Ground-state bootstrap of a Kerr oscillator and one linear mode

Bosonic modes a and b have, with no cut-off on the number of quanta,
  H = a†²a² − 3a†a + b†b − 0.5(a†b + b†a).
Bound its lowest eigenvalue E₀ on both sides.

Bounds, including derived ones, are rounded outwards (lower ones down, upper ones up). Widths, growth factors and percentages come from the printed numbers, and keep two significant digits.

H conserves a†a + b†b. Means are taken in a ground state, averaged over all phase rotations that fix H and complex conjugation, so they are real. The equations of motion are
  [a, H] = 2a†a² − 3a − 0.5b
  [b, H] = −0.5a + b
Stationarity, ⟨[O, H]⟩ = 0, gives
  O = a†b: −2⟨a†b†a²⟩ − 0.5⟨a†a⟩ + 4⟨b†a⟩ + 0.5⟨b†b⟩ = 0
No operator lowers the ground energy, so ⟨O†[H, O]⟩ ≥ 0:
  O = a: −2⟨a†²a²⟩ + 3⟨a†a⟩ + 0.5⟨b†a⟩ ≥ 0
  O = a†: 2⟨a†²a²⟩ + ⟨a†a⟩ − 0.5⟨b†a⟩ − 3 ≥ 0
  O = b: 0.5⟨b†a⟩ − ⟨b†b⟩ ≥ 0
  O = b†: −0.5⟨b†a⟩ + ⟨b†b⟩ + 1 ≥ 0
  O = a†a: 0.5⟨b†a⟩ ≥ 0
  O = a†b: 2⟨a†²b†a²b⟩ + 0.5⟨a†b†a²⟩ − 0.5⟨b†²ab⟩ + 0.5⟨b†a⟩ − 4⟨b†b⟩ ≥ 0

A product of two consecutive integers is nonnegative, so it may be subtracted:
  H − 0.37(a†a − 1)(a†a − 2) − 0.63(a†a − 2)(a†a − 3) = 0.26a†a − 0.5(a†b + b†a) + b†b − 4.52
This equals −4.52 + v†Gv, where the positive pivots of G's Gaussian elimination show that it is a sum of squares:
  v = (b, a), G = [1, −0.5; −0.5, 0.26], pivots ≈ 1.0, 0.010
So E₀ ≥ −4.52. With squares only, the optimum has ⟨(a†a − 2)(a†a − 3)⟩ = −0.11, which no whole number of quanta allows. Imposing (a†a − 1)(a†a − 2) ≥ 0 and (a†a − 2)(a†a − 3) ≥ 0, chosen near the mean number of quanta that diagonalization gives, closes 5.3% of its distance from the best upper bound found below.

By themselves, squares O†O with O above weight 2 add nothing, since their leading terms can't cancel. They count in the rows that impose both ⟨O†O⟩ ≥ 0 and ⟨O†[H, O]⟩ ≥ 0, which do not use the products. The weights are 1 for a and 2 for b. The table has the least and greatest ⟨H⟩ that the constraints allow, for all O up to a weight, from exactly checked semidefinite duals. The width between them is relative to 1.59, the best upper bound's gain over the best coherent state, whose energy is about −2.641.

constraints | free moments | lower | upper | width | seconds
squares only | 4 | −4.516 | none | — | 0.03
squares and such products | 4 | −4.501 | none | — | 0.04
both, weight 2 | 5 | −4.516 | −1.32 | 2.0 | 0.08
both, weight 3 | 9 | −4.45 | −3.88 | 0.36 | 0.6
both, weight 4 | 14 | −4.23233079 | −4.09 | 0.090 | 0.2
both, weight 5 | 19 | −4.23233079 | −4.23233078 | 6.3×10⁻⁹ | 0.4

A trial state with 30 oscillator states a mode gives E₀ ≤ −4.23233078. With constraints left out at weight 4, each bound's distance from the opposite end of the best interval, [−4.23233079, −4.23233078], grows by the factor in brackets:

restriction | lower | upper
O above weight 2 only annihilates | −4.52 (×2.9×10⁷) | −1.32 (×20)
O above weight 2 has at most one creation operator | −4.23267 (×34000) | −2.43 (×13)
no O above weight 2 mixes modes | −4.36 (×1.3×10⁷) | −3.88 (×2.5)
⟨O†[H, O]⟩ ≥ 0 only to weight 3, stationarity kept | −4.273 (×4.1×10⁶) | −3.88 (×2.5)
⟨O†O⟩ only to weight 3 | −4.271 (×3.9×10⁶) | −4.03 (×1.4)

With ⟨H⟩ at most the trial state's energy, the constraints bound other means, beside uncertified values.

mean of | certified at weight 4 | an optimum with squares only
a†a | [1.90017, 1.90019] | 2.12
b†b | [0.09981, 0.09982] | 0.53
a†²a² | [1.80286, 1.80287] | 2.39
a†b + b†a | [0.86895, 0.86896] | 2.12
a†b†ab | [0.09731, 0.09732] | not fixed

The best coherent state, rounded to a = 1.3 and b = 0.6, gives E₀ ≤ −2.633. On the Fock states |0, 2⟩, |1, 1⟩, |2, 0⟩,
  H = [2, −0.5√2, 0; −0.5√2, −2, −0.5√2; 0, −0.5√2, −4],
and the vector (0.04, 0.33, 1) gives E₀ ≤ −4.23229. The ratio ⟨a†²a²⟩/⟨a†a⟩² is in [0.4993, 0.4994], so the number distribution is narrower than Poisson's. The covariance of a†a and b†b is negative, in [−0.09237, −0.09233].